Lower bounds from smaller clusters, for t t d̄ p̄

Four point charges move in continuous three-dimensional space, with H = Σ pᵢ²/2mᵢ + Σᵢ<ⱼ qᵢqⱼ/rᵢⱼ and ħ = 1. Particles 1 to 4 are t, t, d̄, p̄, with charges +1, +1, −1, −1 and masses 26.58, 26.58, 17.75, 8.88 in muon masses, so that energies are in muonic hartree. Only Coulomb forces act, and nothing decays. E is the bottom of the spectrum, at zero total momentum, with identical particles symmetric in space. Labels such as 13 name groups of particles. Bound E by splitting H.

Bounds are rounded outwards (lower ones down, upper ones up), with the hydrogen molecules' inverse masses and each ν in the sums over pairs rounded down. Gaps, and percentages of them, come from the printed numbers.

If H is split into pieces, E is at least the sum of their ground energies. An attraction −g/r with kinetic energy νk²/2, where the momentum k is conjugate to the separation, has the ground energy −g²/(2ν). An isolated pair has ν = 1/mᵢ + 1/mⱼ:
attracting pairs | g | ν | energy alone
13, 23 | 1 | 1/26.58 + 1/17.75 | −5.321
14, 24 | 1 | 1/26.58 + 1/8.88 | −3.328

Drop the repulsions (12, 34) and divide each particle's kinetic energy equally among its attractions. Rounded down, the pairs get ν₁₃ = ν₂₃ = 0.04698; ν₁₄ = ν₂₄ = 0.07511, so E ≥ −½[2 × 1/0.04698 + 2 × 1/0.07511] ≥ −34.600. Better, particle 1 gives 0.87 to 13 and 0.13 to 14; 2 gives 0.87 to 23 and 0.13 to 24; 3 gives 0.5 to 13 and 0.5 to 23; 4 gives 0.5 to 14 and 0.5 to 24. Then ν₁₃ = ν₂₃ = 0.06090; ν₁₄ = ν₂₄ = 0.06119, and E ≥ −½[2 × 1/0.06090 + 2 × 1/0.06119] ≥ −32.763.

At zero total momentum p₁ can be eliminated, and any combination Σcₙpₙ with cⱼ − cᵢ = 1 (and c₁ = 0) is conjugate to the separation of i and j. A semidefinite program picks
k₁₃ = 0.59p₂ + p₃ + 0.39p₄, ν₁₃ = 0.0742
k₁₄ = 0.35p₂ + 0.23p₃ + p₄, ν₁₄ = 0.0955
k₂₃ = −0.59p₂ + 0.41p₃ − 0.2p₄, ν₂₃ = 0.0742
k₂₄ = −0.35p₂ − 0.12p₃ + 0.65p₄, ν₂₄ = 0.0955
To three decimals, Σνk² is 0.075p₂² + 0.093p₃² + 0.15p₄² + 0.075p₂·p₃ + 0.075p₂·p₄ + 0.075p₃·p₄, and twice the kinetic energy is 0.075p₂² + 0.094p₃² + 0.15p₄² + 0.075p₂·p₃ + 0.075p₂·p₄ + 0.075p₃·p₄. Unrounded, the latter minus the former is positive semidefinite. So E ≥ −½[2 × 1/0.0742 + 2 × 1/0.0955] ≥ −23.949.

A triple can also keep part of a repulsion. Each takes a positive part of the kinetic form, which fixes its three ν (rounded here, with their shares of the isolated values; the rest of each is spent in triples that lack that pair). Its energy is at least inf (hφ)/φ for its Hamiltonian h and any φ > 0 (Barta). Here log φ is a polynomial of 255 terms in compactified distances, and Bernstein expansions verify the infimum. With optimized shares:
134 (and likewise 234): potential −0.4/r₁₃ − 0.54/r₁₄ + 0.5/r₃₄, with ν₁₃ = 0.03772 (40%), ν₁₄ = 0.06226 (41%), ν₃₄ = 0.01307 (7.7%). Its pair 14 alone would have −2.342, and the triple is above −2.3575.
123: potential −0.6/r₁₃ − 0.6/r₂₃ + 0.68/r₁₂, with ν₁₃ = 0.05445 (58%), ν₂₃ = 0.05445 (58%), ν₁₂ = 0.00629 (8.4%). Its pair 13 alone would have −3.306, and the triple is above −3.3867.
124: potential −0.46/r₁₄ − 0.46/r₂₄ + 0.32/r₁₂, with ν₁₄ = 0.07769 (52%), ν₂₄ = 0.07769 (52%), ν₁₂ = 0.00249 (3.3%). Its pair 14 alone would have −1.362, and the triple is above −2.0298.
So E ≥ −2 × 2.3575 − 3.3867 − 2.0298 ≥ −10.132.

Alternatively, keep all six forces. At each distance R of its nuclei, a hydrogen molecule's electrons lie above the clamped curve W(R), which includes 1/R and is bounded below separately. Let −ε(s) be the resulting lower bound on the nuclear motion sk²/2 + W, so that ε(0) = 1.1746. Let 3 and 4 play the molecule's electrons, with an inverse mass of at least a = 0.05633, and keep only the relative motion of 1 and 2, whose inverse masses, rounded down, add up to ν = 0.07524. Scaling gives s = ν/a ≥ 1.3, and E ≥ −ε/a = −1.0118/0.05633 ≥ −17.963. Better, give a share θ of the whole potential to this molecule, with a = 0.05633, and the rest to a second, of opposite charges, in which 1 and 2 play the electrons, with inverse mass b = 0.03649. What is left lets the nuclei vibrate with s = (0.07524 − 2b)/a ≥ 0.04 and (0.16893 − 2a)/b ≥ 1.5. So E ≥ −1.1181θ²/a − 1.0118(1 − θ)²/b, whose maximum, near θ = 0.583, is at least −11.569. The value ε = 1.0118 isn't set by the well, but is all that is proved about W beyond R = 170.

From above, 200 correlated Gaussians give E ≤ −8.977, in ball arithmetic. Relative to that energy:
pieces | E ≥ | gap | seconds
pairs, equal shares | −34.600 | 285% | –
pairs, tuned shares | −32.763 | 265% | –
pairs, mixed momenta | −23.949 | 167% | 0.04
triples | −10.132 | 13% | 91
one hydrogen molecule | −17.963 | 100% | –
two hydrogen molecules | −11.569 | 29% | –
Thus −10.132 ≤ E ≤ −8.977, from the row for triples. Triples close 92% of the gap that pairs leave.

The rest is uncertified. The triples' own trial energies add up to −10.074, so up to about 5.0% of their gap comes from bounding them, and the rest from the splitting. With the repulsions dropped, the best triples would give about −23.1. In the Gaussian state the repulsion is 4.09 (12) and 3.74 (34), or 52% of the pairs' gap of 14.972. Each triple's mean in that state exceeds its bound. The last column is the loss, relative to |E|, of the best splitting without that triple and its copies.
triple | mean | excess, over all copies | loss without it
134 (×2) | −2.0224 | 0.6702 | 52%
123 | −3.1697 | 0.2170 | 36%
124 | −1.7633 | 0.2665 | 16%

The relaxations' optimal ⟨1/r⟩, beside the Gaussian state's:
pairs | coupling | pairs' optimum | triples' optimum | Gaussians
12 | +1 | dropped | 3.9 | 4.09
13, 23 | −1 | 13.5 | 7.8 | 7.61
14, 24 | −1 | 10.5 | 5.7 | 5.28
34 | +1 | dropped | 3.1 | 3.74